Two bosons and an impurity in a one-dimensional trap

Two identical bosons A of mass 2 and an atom B of mass 3 move on a continuous line, each in a harmonic trap with ħ = ω = 1. Pairs repel by gδ(x − x′), with g(AA) = 5 and g(AB) = 0.5. E is the second level of odd parity of the internal motion, without the centre of mass's ½.

Bounds are rounded outwards (lower ones down, upper ones up). Gaps come from the printed numbers.

In mass-scaled coordinates this is a plane oscillator, where a pair of reduced mass μ makes a δ line of strength γ = g√μ: 5√1 = 5.0000 for AA and 0.5√(6/5) = 0.54772 for AB. Each ordering fills a wedge of angle φ, with cos²φ = 1 × (6/5)/2² = 3/10 (56.79°) for AAB and cos²φ = (6/5) × (6/5)/3² = 4/25 (66.42°) for ABA. Free levels are 2, 4, 4, 6, 6, 6, 8, 8, …, and hard cores on all three pairs give 3 + 180°/56.79° in AAB, so 4 ≤ E ≤ 6.170.

In the free states with (3, 0) and (1, 2) quanta along and across AA, √π V = 5.0000 × [[1, 0], [0, 1/2]] + 2 × 0.54772 × [[99/400, −0.0909], [−0.0909, 249/400]] ≈ [[5.271, −0.100], [−0.100, 3.182]], with eigenvalues 3.177 and 5.276, so first order estimates 4 + 3.177/√π = 5.792.

Weinstein weakens each line by letting it act on only n Hermite modes. With G their free resolvent, each negative eigenvalue of 1/γ + G(ε) is a level lifted above ε. Take ε = 4.14 and the mode x exp(−x²/2), which leaves 2.64 for the motion across. On one line G = Γ(−1.07)/2Γ(−0.57) = −1.9308. Between lines whose directions differ by θ, √π G = Σⱼ C(2j, j) 4⁻ʲ cos²ʲ⁻¹θ (cos²θ − 2j sin²θ)/(2j + 2 − ε):
AA and AB, θ = 56.79°: √(3/10) × [−1/2.14 + (11/20)/0.14 − (9/32)/1.86 − (351/3200)/3.86 − 0.0391/5.86 + …], so the whole series gives G = 1.0113
AB and the other AB, θ = 180° − 66.42°: −√(4/25) × [−1/2.14 + (19/25)/0.14 − (24/125)/1.86 − (122/3125)/3.86 − 0.00735/5.86 + …], so G = −1.0937.
On AA and the normalized sum of the AB modes (whose coupling to AA gains √2), 1/γ + G = [[0.2000 − 1.9308, 1.4302], [1.4302, 1.8257 − 1.9308 − 1.0937]], with eigenvalues −2.92 and −0.010. Of three free levels under 4.14, one can stay, so E ≥ 4.14. At 4.19, [[−1.190, 0.981], [0.981, −0.338]] lifts one of three, too few.

Rayleigh–Ritz with polynomials in each wedge's polar coordinates gives upper bounds. Gaps are relative to the shift from 4, about 0.971.
n | trial functions | lower | upper | gap | time
1 | hard cores | 4.14 | 6.17 | 209% | 70 ms
2 | 12 | 4.96 | 5.37 | 42% | 80 ms
4 | 40 | 4.971035 | 4.971131 | 0.0099% | 90 ms
8 | 84 | 4.9710615 | 4.9710655 | 0.00041% | 0.12 s
16 | 180 | 4.97106480 | 4.97106546 | 6.8×10⁻⁵% | 0.24 s
So 4.97106480 ≤ E ≤ 4.97106546. Eight modes give 4.116 without AA (whose trial ⟨V⟩ is 0.172) and 4.700 without AB (whose trial ⟨V⟩ is 0.206).

The same methods enclose the other low levels of this symmetry.
level | free | bounds (lower at n = 8) | all cores hard
lowest | 2 | [3.071422, 3.071461] | 1 + 180°/56.79° ≈ 4.170 in AAB
third | 4 | [5.00231, 5.00246] | 1 + 360°/66.42° ≈ 6.420 in ABA
fourth | 6 | [6.696137, 6.696139] | 1 + 360°/56.79° ≈ 7.339 in AAB
fifth | 6 | [6.944455, 6.944492] | 5 + 180°/56.79° ≈ 8.170 in AAB
sixth | 6 | [6.94755, 6.94788] | 3 + 360°/66.42° ≈ 8.420 in ABA

Scaling all couplings:
g(AA), g(AB) | lower at n = 16 | upper
0.5, 0.05 | 4.1715676 | 4.1715678
2.5, 0.25 | 4.6632593 | 4.6632626
10, 1 | 5.231168 | 5.231180
50, 5 | 5.889661 | 5.889699